Two spinless fermions in a harmonic trap with a barrier, in one dimension

Two spinless fermions (ħ = m = 1) move in the continuum on the whole line, in the potential v(x) = 0.125x² + exp(−(x − 0.5)²). They have the Rydberg-dressed repulsion w(r) = 1/[1 + (r/2)⁶]. E is the lowest level, and E′ the second level.

Bounds, including those on orbital energies, are rounded outwards (lower ones down, upper ones up). Gaps come from the printed numbers.

Cutting the line at ±8 with Neumann conditions can only lower E, and v ≥ 8.000 outside. With one or two particles out there, their repulsion dropped and the rest bounded as below, the energy is at least 0.627 + 8.000 = 8.627 or 2 × 8.000 = 16.000. So a lower bound for |x| < 8 holds on the whole line, up to 8.627.

Inside the cuts, orbitals 1 to 5 have energies of at least 0.627, 1.016, 1.445, 1.928, 2.388. Dropping w gives E ≥ 0.627 + 1.016 = 1.643.

A preliminary trial state gives E ≤ 1.83. Bazley's inequality w ≥ P[P(w + c)⁻¹P]⁻¹P − c holds for any projection P and shift c > 0. If P keeps the orbital products with energy under the cutoff 1.83 + c, all others stay at or above 1.83, and a finite matrix gives the bound. For the orbitals (1,2) alone, ⟨w⟩ ≈ 0.368 − 0.110 ≈ 0.258 would become 1/3.077 − 0.2 ≈ 0.125 at c = 0.2. The cutoff 2.03 keeps one state and gives 1.769. The final trial state's main configurations in the first eight orbitals have these uncertified weights.
orbitals | energy | in that matrix's lowest state | in the final trial state
(1,2) | 0.627 + 1.016 = 1.643 | 1.0000 | 0.9251
(2,3) | 1.016 + 1.445 = 2.461 | left out | 0.0329
(1,3) | 0.627 + 1.445 = 2.072 | left out | 0.0288
(1,4) | 0.627 + 1.928 = 2.555 | left out | 0.0103
(3,4) | 1.445 + 1.928 = 3.373 | left out | 0.0017
(2,5) | 1.016 + 2.388 = 3.404 | left out | 0.0007
all others | – | under 0.0005 | 0.0005

Rayleigh–Ritz with walls at ±8 gives upper bounds, and gaps are relative to w's effect, 0.181.
c | cutoff | Neumann states | lower | upper | gap | time
0.2 | 2.03 | 1 | 1.76 | 1.91 | 83% | 30 ms
0.7 | 2.53 | 3 | 1.816 | 1.843 | 15% | 30 ms
2 | 3.83 | 9 | 1.8234 | 1.8247 | 0.72% | 30 ms
5 | 6.83 | 40 | 1.82386 | 1.82411 | 0.14% | 40 ms
10 | 11.83 | 127 | 1.823925 | 1.823938 | 0.0072% | 60 ms
At the fixed cutoff 6.83, c = 0.25 gives 1.822358, c = 2.5 gives 1.823665, c = 5 gives 1.823863 and c = 5.5 gives only the omitted states' 6.83 − 5.5 = 1.33. Altogether 1.823925 ≤ E ≤ 1.823938.

The same method encloses the other states.
state | bound without w (inside the cuts) | main orbitals and weight | lower | upper | minus E
second level | 2.072 | (1,3), 79% | 2.4367632 | 2.4367648 | [0.6128252, 0.6128398]
third level | 2.461 | (2,3), 81% | 2.7166069 | 2.7166086 | [0.8926689, 0.8926836]

Other repulsions give:
w | E | E′ − E
0.1/[1 + (r/2)⁶] | [1.66949, 1.66950] | [0.45003, 0.45005]
0.25/[1 + (r/2)⁶] | [1.70289, 1.70291] | [0.48263, 0.48266]
0.5/[1 + (r/2)⁶] | [1.75047, 1.75049] | [0.53430, 0.53433]
1.5/[1 + (r/2)⁶] | [1.87885, 1.87886] | [0.65525, 0.65528]